Weighted clusters for the spin-1/2 Heisenberg model on the triangle-decorated kagome lattice, J = (−1, 0.3)

Spins 1/2 sit on the infinite kagome lattice with an extra site joined to both ends of every bond. Its 2D cell has nine sites (A1 to A3, B1 to B6), and A2(0,1) is A2 shifted by (0,1) cells. Each cell's 18 bonds form two symmetry classes:
class 1, J₁ = −1: A1–A2, A1–A2(0,1), A1–A3, A1–A3(−1,1), A2–A3, A2–A3(−1,0) (original bonds, making a connected net)
class 2, J₂ = 0.3: A1–B1, A1–B3, A1–B4(−1,1), A1–B5, A2–B1(0,−1), A2–B2, A2–B3, A2–B6(−1,0), A3–B2, A3–B4, A3–B5, A3–B6 (making a connected net)
H = Σ J Sᵢ·Sⱼ counts each bond once, with ħ = 1. Bound the ground-state energy per site, e.

Bounds are rounded outwards (lower ones down, upper ones up), and a tiny safety margin can shift even round values. Gaps and percentages come from the printed numbers.

Let c₁, c₂ be the means of ⟨S·S⟩ over each class. Then e = −(2/3)c₁ + 0.4 c₂. Adding angular momenta shows −c₁ ≥ −1/4 on a bond and 4c₂ ≥ −3/2 on a four-arm star (A1, B1, B3, B5, B4(−1,1)). Multiplying by 2/3 and 0.1 and summing gives e ≥ −0.3167.

Any state bounds e from above. These repeat a unit along the given cell vectors, perhaps with commuting or disjoint gates on top, so that interval arithmetic can evaluate them on the infinite lattice.
optimized unit | repeated by | e ≤
nine unentangled spins | (1,0) (0,1) | −0.2666
nine spins with 18 commuting gates exp(−iθSᶻSᶻ), one a bond, in local axes | (1,0) (0,1) | −0.2806
one 16-site and one 11-site cluster | (1,0) (1,−3) | −0.2782
one 16-site and one 11-site cluster joined by three 4-site gates | (1,0) (1,−3) | −0.2807

For Anderson's cluster bound, spread one cell's total couplings, −6 for c₁ and 3.6 for c₂, over the matching terms in a cluster, to make an operator W. Averaged over its symmetry copies, ⟨W⟩ = 9e in the ground state, so e ≥ λ/9 for its lowest eigenvalue λ. The weights can be tuned, and other terms added with weights that cancel over equivalent places, since neither changes that average. These are six of 47 clusters tried with tuned weights, each the best trade-off of bound and simplicity in its size range, except V, picked as a weaker contrast:
I, B1 with its two neighbours and two further sites: B1, A1, A2(0,1), A2, A1(0,1)
II, B1 with its two neighbours and five further sites: B1, A1, A2(0,1), A3(−1,1), B4(−1,1), B6(−1,1), B5, B2(0,1)
III, B1 with its two neighbours and seven further sites: B1, A1, A2(0,1), A3(−1,1), B4(−1,1), B6(−1,1), B5, B2(0,1), B3, B3(0,1)
IV, B1 with its two neighbours and nine further sites: B1, A1, A2(0,1), A3(−1,1), B4(−1,1), B6(−1,1), B3, B3(0,1), A2, A1(0,1), B5, B2(0,1)
V, a class-1 hexagon with six of its 24 neighbours: A1, A3, A2(1,0), A1(1,0), A3(0,1), A2(0,1), B1, B5, B6, B2(0,1), B3(1,0), B4(0,1)
VI, a class-2 bond with its seven neighbours and five further sites: A1, B1, A2(0,1), A3(−1,1), B4(−1,1), B5, A3, A2, B3, B6(−1,1), B2, B2(0,1), A3(0,1), B3(0,1)

The table has certified lower bounds on e, with the number of free weights in brackets. The gap is from a row's best bound to the best trial state's energy, relative to that energy's magnitude, 0.2807.
cluster | sites | bonds by class | equal weights | tuned weights | added pair terms | added four-site terms | gap | seconds
I | 5 | 3+2 | −0.3445 | −0.3368 (1) | none free | none free | 20% | <0.1
II | 8 | 3+8 | −0.3159 | −0.3123 (4) | −0.3122 (6) | −0.3121 (21) | 11% | 0.2
III | 10 | 3+10 | −0.3033 | −0.2993 (5) | −0.2964 (13) | −0.2963 (110) | 5.6% | 1
IV | 12 | 5+12 | −0.3111 | −0.2993 (7) | −0.2964 (18) | not run | 5.6% | 2
V | 12 | 6+12 | −0.3241 | none free | none free | none free | 15% | 0.1
VI | 14 | 7+15 | −0.3094 | −0.2983 (20) | −0.2943 (66) | not run | 4.8% | 52
On VI, tuned weights close 39% of the gap from −0.3094 and added pair terms 14%. The 10 sites of III beat the 12 of V by 0.0278.

Number the sites of III from 1 to 10. Each row's terms share its weight evenly.
for | terms | equal weight | mean in a ground state of that W | tuned weight
c₁ | 2–3 | −2 | 0.242 | −6
c₁ | 2–4, 3–4 | −4 | 0.244 | 0
c₂ | 1–2, 1–3 | 0.72 | −0.367 | 0.6
c₂ | 2–5, 3–6 | 0.72 | −0.371 | 1
c₂ | 2–7, 3–8 | 0.72 | −0.313 | 1
c₂ | 2–9, 3–10 | 0.72 | −0.313 | 1
c₂ | 4–5, 4–6 | 0.72 | −0.396 | 0
Equal weights let c₂ be −0.396 on 4–5 but −0.313 on the equivalent 2–7. Tuning gives these two terms the weights 0 and 0.50, and both means become −0.340 in a mixture of the tuned W's lowest states. For total Sᶻ = 1, 2, 3, 4, 5, W's lowest levels are −2.6934, −2.6934, −2.6934, −1.7587, −0.6000, and no other sector goes below the least of them. With these rounded weights, interval Cholesky factorization proves W ≥ −2.6935, so e ≥ −0.2993.

That optimum still tells apart operators that the lattice makes equivalent. Added terms equalize the set below, the best of up to four tried, using two of the eight further free weights.
added terms | mean beforehand | weight
S·S on 1–5, 1–6 | 0.248 | 0.2
S·S on 5–6 | 0.248 | −0.69
S·S on 7–9, 8–10 | 0.250 | 0.49
The seven earlier weights are now −6.02, 0.02, 0.6, 1.01, 0.98, 0.99, 0.02. With this rounding, W ≥ −2.6923, so e ≥ −0.2992, a gain of 0.0001. The table's −0.2964 comes from a separate certificate, with all 13 free weights tuned to seven decimals.

The best lower bound is the table's entry for VI with added pair terms, whose certificate isn't printed. So −0.2943 ≤ e ≤ −0.2807, which is 0.0141 to 0.0277 below the unentangled state's −0.2666. Quantum Monte Carlo on 900 sites at temperature 1/40 gives an uncertified −0.2850 ± 0.0001, 68% of the way from the lower bound to the upper.
uncertified mean | optimum of cluster VI | best trial state | difference × coefficient in e
c₁ | 0.2449 | 0.2375 | 0.0049
c₂ | −0.3275 | −0.3060 | 0.0086
The last column adds up to 0.0135, which differs from cluster VI's gap of 0.0136 owing to rounding.

Retuning cluster IV, without added terms, at other values of J₂ gives these bounds, beside its uncertified means:
J₂ | e ≥ | c₁ | c₂
−0.3 | −0.2667 | 0.25 | 0.25
−0.1 | −0.2001 | 0.25 | 0.25
0.1 | −0.2101 | 0.25 | −0.33
0.5 | −0.3907 | 0.24 | −0.35
0.7 | −0.4837 | 0.23 | −0.35
1.1 | −0.6723 | 0.23 | −0.36
Used as a trial state at another J₂, the original ground state has energy e + ((4/3)c₂)(J₂ − 0.3), which can't be below that row's bound. Since e ≤ −0.2807, J₂ = 1.1 gives c₂ ≥ (−0.6723 + 0.2807)/(16/15) ≥ −0.368 and J₂ = 0.1 gives c₂ ≤ (−0.2101 + 0.2807)/(−4/15) ≤ −0.264.